A relativistic kinetic energy with a quartic potential in three dimensions

(a) A particle in three dimensions has H = √(p² + M²) + V with M = 0 and V = r⁴/2 + 9r² + r/2 (ħ = c = 1). Enclose its lowest energy E₀ with angular momentum ℓ = 1.
(b) As in (a), with V = 4r⁴ + 9r² + r/2.
(c) As in (a), with V = 9r⁴ + 9r² + r/2.

Bounds are rounded outwards (lower ones down, upper ones up), and Kato's constant is rounded down. Gaps and percentages come from the rounded numbers as printed.

(a) Writing ψ = rYf(r), with Y a spherical harmonic, makes f a radial function in 5 dimensions, on which |p| acts as it does there. As e^(−t|p|) preserves positivity, Barta's |p| ≥ (|p|φ)/φ holds for φ > 0. On the Poisson kernel b(b² + r²)^(−3), and on its integral over b, |p| acts as −∂/∂b.

Kato's inequality has the constant π/2 > 25/16 here, so |p| ≥ (25/16)/r. With U = V + (25/16)/r,
  r(U − 27/5) = r⁵/2 + 9r³ + r²/2 − 27r/5 + 25/16 = (r − 1/2)²(r³/2 + r²/2 + 75r/8 + 7/4) + 8(r − 3/8)² + r/160 ≥ 0
so E₀ ≥ 27/5 = 5.4.

φ = (4/25 + r²)^(−2) gives |p| ≥ (8/5)/(4/25 + r²). With U = V + (8/5)/(4/25 + r²),
  (25r² + 4)(U − 51/8) = 25r⁶/2 + 227r⁴ + 25r³/2 − 987r²/8 + 2r + 29/2 = (r − 1/2)²(25r⁴/2 + 25r³/2 + 469r²/2 + 240r + 58) + 15r⁴/8 + 31r³/8 ≥ 0
so E₀ ≥ 51/8 > 6.37.

φ = (9/25 + r²)^(−3) gives |p| ≥ (3 − 5r²/3)/(9/25 + r²). With U = V + (3 − 5r²/3)/(9/25 + r²),
  (25r² + 9)(U − 27/4) = 25r⁶/2 + 459r⁴/2 + 25r³/2 − 1553r²/12 + 9r/2 + 57/4 = (r − 1/2)²(25r⁴/2 + 25r³/2 + 715r²/3 + 246r + 57) + 13r⁴/24 + 41r³/24 ≥ 0
so E₀ ≥ 27/4 = 6.75.

Upper bound. The state f = e^(−a²r²/2) has ⟨H⟩ = 8a/(3√π) + 35/(8a⁴) + 45/(2a²) + 4/(3√π·a). That is least near a = 3.20, and a = 3 gives E₀ ≤ 8/√π + 35/648 + 5/2 + 4/(9√π) < 7.32.

So 6.75 ≤ E₀ ≤ 7.32, a gap of 7.8% of the height above M + min V (7.28). Numerically (uncertified) E₀ ≈ 7.275. On the same scale the lower bounds 5.40, 6.37 and 6.75 miss it by 26%, 12% and 7.2%, and the upper by 0.62%.

(b) Kato's inequality has the constant π/2 > 25/16 here, so |p| ≥ (25/16)/r. With U = V + (25/16)/r,
  r(U − 45/8) = 4r⁵ + 9r³ + r²/2 − 45r/8 + 25/16 = (r − 5/12)²(4r³ + 10r²/3 + 133r/12 + 1711/192) + (425/1728)(r − 1/4)² ≥ 0
so E₀ ≥ 45/8 > 5.62.

φ = (1/4 + r²)^(−2) gives |p| ≥ 2/(1/4 + r²). With U = V + 2/(1/4 + r²),
  (4r² + 1)(U − 105/16) = 16r⁶ + 40r⁴ + 2r³ − 69r²/4 + r/2 + 23/16 = r(r − 2/5)²(16r³ + 64r²/5 + 1192r/25 + 4762/125) + (2799/500)(r − 1/2)² + 33r/12500 + 19/500 ≥ 0
so E₀ ≥ 105/16 > 6.56.

φ = (81/256 + r²)^(−3) gives |p| ≥ (45/16 − 16r²/9)/(81/256 + r²). With U = V + (45/16 − 16r²/9)/(81/256 + r²),
  (256r² + 81)(U − 55/8) = 1024r⁶ + 2628r⁴ + 128r³ − 13375r²/9 + 81r/2 + 1305/8 = r(r − 1/2)²(1024r³ + 1024r² + 3396r + 3268) + (8396/9)(r − 5/12)² + 49r/54 + 755/648 ≥ 0
so E₀ ≥ 55/8 > 6.87.

Upper bound. The state f = e^(−a²r²/2) has ⟨H⟩ = 8a/(3√π) + 35/a⁴ + 45/(2a²) + 4/(3√π·a). That is least near a = 3.41, and a = 7/2 gives E₀ ≤ 28/(3√π) + 80/343 + 90/49 + 8/(21√π) < 7.56.

So 6.87 ≤ E₀ ≤ 7.56, a gap of 9.2% of the height above M + min V (7.54). Numerically (uncertified) E₀ ≈ 7.539. On the same scale the lower bounds 5.62, 6.56 and 6.87 miss it by 25%, 13% and 8.9%, and the upper by 0.28%.

(c) Kato's inequality has the constant π/2 > 25/16 here, so |p| ≥ (25/16)/r. With U = V + (25/16)/r,
  r(U − 28/5) = 9r⁵ + 9r³ + r²/2 − 28r/5 + 25/16 = r(r − 1/3)²(9r² + 6r + 12) + (47/6)(r − 104/235)² + 1597/56400 ≥ 0
so E₀ ≥ 28/5 = 5.6.

φ = (1/4 + r²)^(−2) gives |p| ≥ 2/(1/4 + r²). With U = V + 2/(1/4 + r²),
  (4r² + 1)(U − 67/10) = 36r⁶ + 45r⁴ + 2r³ − 89r²/5 + r/2 + 13/10 = (r − 2/5)²(36r⁴ + 725r³/32 + 1815r²/32 + 175r/4 + 65/8) + 983r⁵/160 + 517r⁴/800 ≥ 0
so E₀ ≥ 67/10 = 6.7.

φ = (9/25 + r²)^(−3) gives |p| ≥ (3 − 5r²/3)/(9/25 + r²). With U = V + (3 − 5r²/3)/(9/25 + r²),
  (25r² + 9)(U − 85/12) = 225r⁶ + 306r⁴ + 25r³/2 − 551r²/4 + 9r/2 + 45/4 = (r − 2/5)²(225r⁴ + 180r³ + 414r² + 3149r/10 + 1593/100) + 32(r − 1657/3200)² + 7747/64000 ≥ 0
so E₀ ≥ 85/12 > 7.08.

Upper bound. The state f = e^(−a²r²/2) has ⟨H⟩ = 8a/(3√π) + 315/(4a⁴) + 45/(2a²) + 4/(3√π·a). That is least near a = 3.63, and a = 7/2 gives E₀ ≤ 28/(3√π) + 180/343 + 90/49 + 8/(21√π) < 7.85.

So 7.08 ≤ E₀ ≤ 7.85, a gap of 9.8% of the height above M + min V (7.83). Numerically (uncertified) E₀ ≈ 7.827. On the same scale the lower bounds 5.60, 6.70 and 7.08 miss it by 28%, 14% and 9.5%, and the upper by 0.29%.